19 free fermions in a polyomino of 15 squares

· A B · ·
· C D · ·
E F G H I
J K L M ·
N · O · ·

A to O are unit squares. Spinless fermions fill the lowest 19 levels λₙ of the continuum −∇² in their union, which has hard walls. Bound each level and the total energy. Which level is sin πx sin πy?

Bounds are rounded outwards (lower ones down, upper ones up). Gaps and percentages come from the printed bounds.

With area 15, the Li–Yau bound on the sum is 2π×19²/15 ≥ 151.2. Cutting the region into rectangles, and freeing each side that isn't entirely wall, lowers every level. A rectangle's levels are π² times the sum of (half-waves/length)² along x and y:

piece | size | hard on | levels/π²
ABCD | 2×2 | left, right, top | (1/2)² + (1/4)² = 5/16; (1/2)² + (3/4)² = 13/16; 1 + (1/4)² = 17/16; 1 + (3/4)² = 25/16; too high: (1/2)² + (5/4)² = 29/16
EFGJKL | 3×2 | left | (1/6)² + 0 = 1/36; (1/2)² + 0 = 1/4; (1/6)² + (1/2)² = 5/18; (1/2)² + (1/2)² = 1/2; (5/6)² + 0 = 25/36; (5/6)² + (1/2)² = 17/18; (1/6)² + 1 = 37/36; (1/2)² + 1 = 5/4; (7/6)² + 0 = 49/36; too high: (7/6)² + (1/2)² = 29/18
HM | 1×2 | bottom, top | 0 + (1/2)² = 1/4; 0 + 1 = 1; 1 + (1/2)² = 5/4; too high: 1 + 1 = 2
I | 1×1 | right, bottom, top | (1/2)² + 1 = 5/4; too high: (3/2)² + 1 = 13/4
N, O | 1×1 | left, right, bottom | 1 + (1/2)² = 5/4; too high: 1 + (3/2)² = 13/4

Hard partitions raise every level:

piece | size | levels/π²
ABCD | 2×2 | (1/2)² + (1/2)² = 1/2; (1/2)² + 1 = 5/4; 1 + (1/2)² = 5/4; 1 + 1 = 2; (1/2)² + (3/2)² = 5/2; (3/2)² + (1/2)² = 5/2; too high: 1 + (3/2)² = 13/4
EFGHJKLM | 4×2 | (1/4)² + (1/2)² = 5/16; (1/2)² + (1/2)² = 1/2; (3/4)² + (1/2)² = 13/16; (1/4)² + 1 = 17/16; (1/2)² + 1 = 5/4; 1 + (1/2)² = 5/4; (3/4)² + 1 = 25/16; (5/4)² + (1/2)² = 29/16; 1 + 1 = 2; (1/4)² + (3/2)² = 37/16; (1/2)² + (3/2)² = 5/2; (3/2)² + (1/2)² = 5/2; too high: (5/4)² + 1 = 41/16
I, N, O | 1×1 | 1 + 1 = 2; too high: 1 + 2² = 5

Crouzeix–Raviart levels μₙ on triangles of diameter at most h give 1/λₙ ≤ 1/μₙ + (0.1893h)² (Liu). This proves λ₂₅ ≥ 27.2, which lets the Lehmann–Goerisch method turn 24 piecewise polynomial Ritz functions into lower bounds. Level by level, there are four lower bounds and two upper ones:

n | ≥ cut | ≥ enclosing 5×5 box | ≥ Liu | ≥ Lehmann | ≤ Ritz | ≤ partitioned
1 | 0.27 | 0.78 | 2.04 | 2.06283 | 2.06285 | 3.09
2 | 2.46 | 1.97 | 4.02 | 4.04522 | 4.04523 | 4.94
3 | 2.46 | 1.97 | 4.38 | 4.42353 | 4.42355 | 4.94
4 | 2.74 | 3.15 | 6.66 | 6.72971 | 6.72973 | 8.02
5 | 3.08 | 3.94 | 7.35 | 7.45759 | 7.45763 | 10.49
6 | 4.93 | 3.94 | 9.34 | 9.49468 | 9.49474 | 12.34
7 | 6.85 | 5.13 | 9.90 | 10.03690 | 10.03695 | 12.34
8 | 8.01 | 5.13 | 10.99 | 11.14316 | 11.14320 | 12.34
9 | 9.32 | 6.71 | 11.56 | 11.70769 | 11.70774 | 12.34
10 | 9.86 | 6.71 | 12.82 | 12.99452 | 12.99458 | 15.43
11 | 10.14 | 7.10 | 13.08 | 13.26772 | 13.26778 | 17.89
12 | 10.48 | 7.89 | 14.60 | 14.83322 | 14.83332 | 19.74
13 | 12.33 | 7.89 | 15.41 | 15.67447 | 15.67457 | 19.74
14 | 12.33 | 9.86 | 16.40 | 16.66593 | 16.66599 | 19.74
15 | 12.33 | 9.86 | 17.52 | 17.81432 | 17.81457 | 19.74
16 | 12.33 | 10.26 | 17.65 | 17.94710 | 17.94735 | 19.74
17 | 12.33 | 10.26 | 19.35 | 19.73919 | 19.73922 | 22.83
18 | 13.43 | 11.44 | 21.40 | 21.89220 | 21.89320 | 24.68
19 | 15.42 | 11.44 | 21.62 | 22.10088 | 22.10191 | 24.68

Below, bracketing sums the cut and partitioned columns, and the finer Liu row and the last row sum theirs. The other rows are separate runs. Rows with a polynomial degree use Lehmann–Goerisch and Ritz, on meshes that are plain or graded towards the re-entrant corners. Liu's totals are compared with the last upper bound.

method | size | total ≥ | total ≤ | gap/upper | time
bracketing | 6 and 5 pieces | 161 | 286 | 44% | –
Liu, h = 0.50 | 338 edges | 193.5 | – | 19% | 70 ms
Liu, h = 0.13 | 5672 edges | 236.0 | – | 1.7% | 1.0 s
degree 2 | 99 functions | no bound, as Ritz value 24 is 31.24 | 262.9 | – | 9 ms
degree 3 | 238 functions | 228 | 242 | 5.8% | 40 ms
degree 3, graded | 850 functions | 237.4 | 240.5 | 1.3% | 0.1 s
degree 5, graded | 4176 functions | 240.0308 | 240.0342 | 0.0014% | 0.6 s

The function sin πx sin πy vanishes on every grid line, so 2π² = 19.739… is an exact level. Only the enclosure of λ₁₇ contains it, so it is that level, and simple. It has 15 nodal domains, where Courant's theorem allows 17.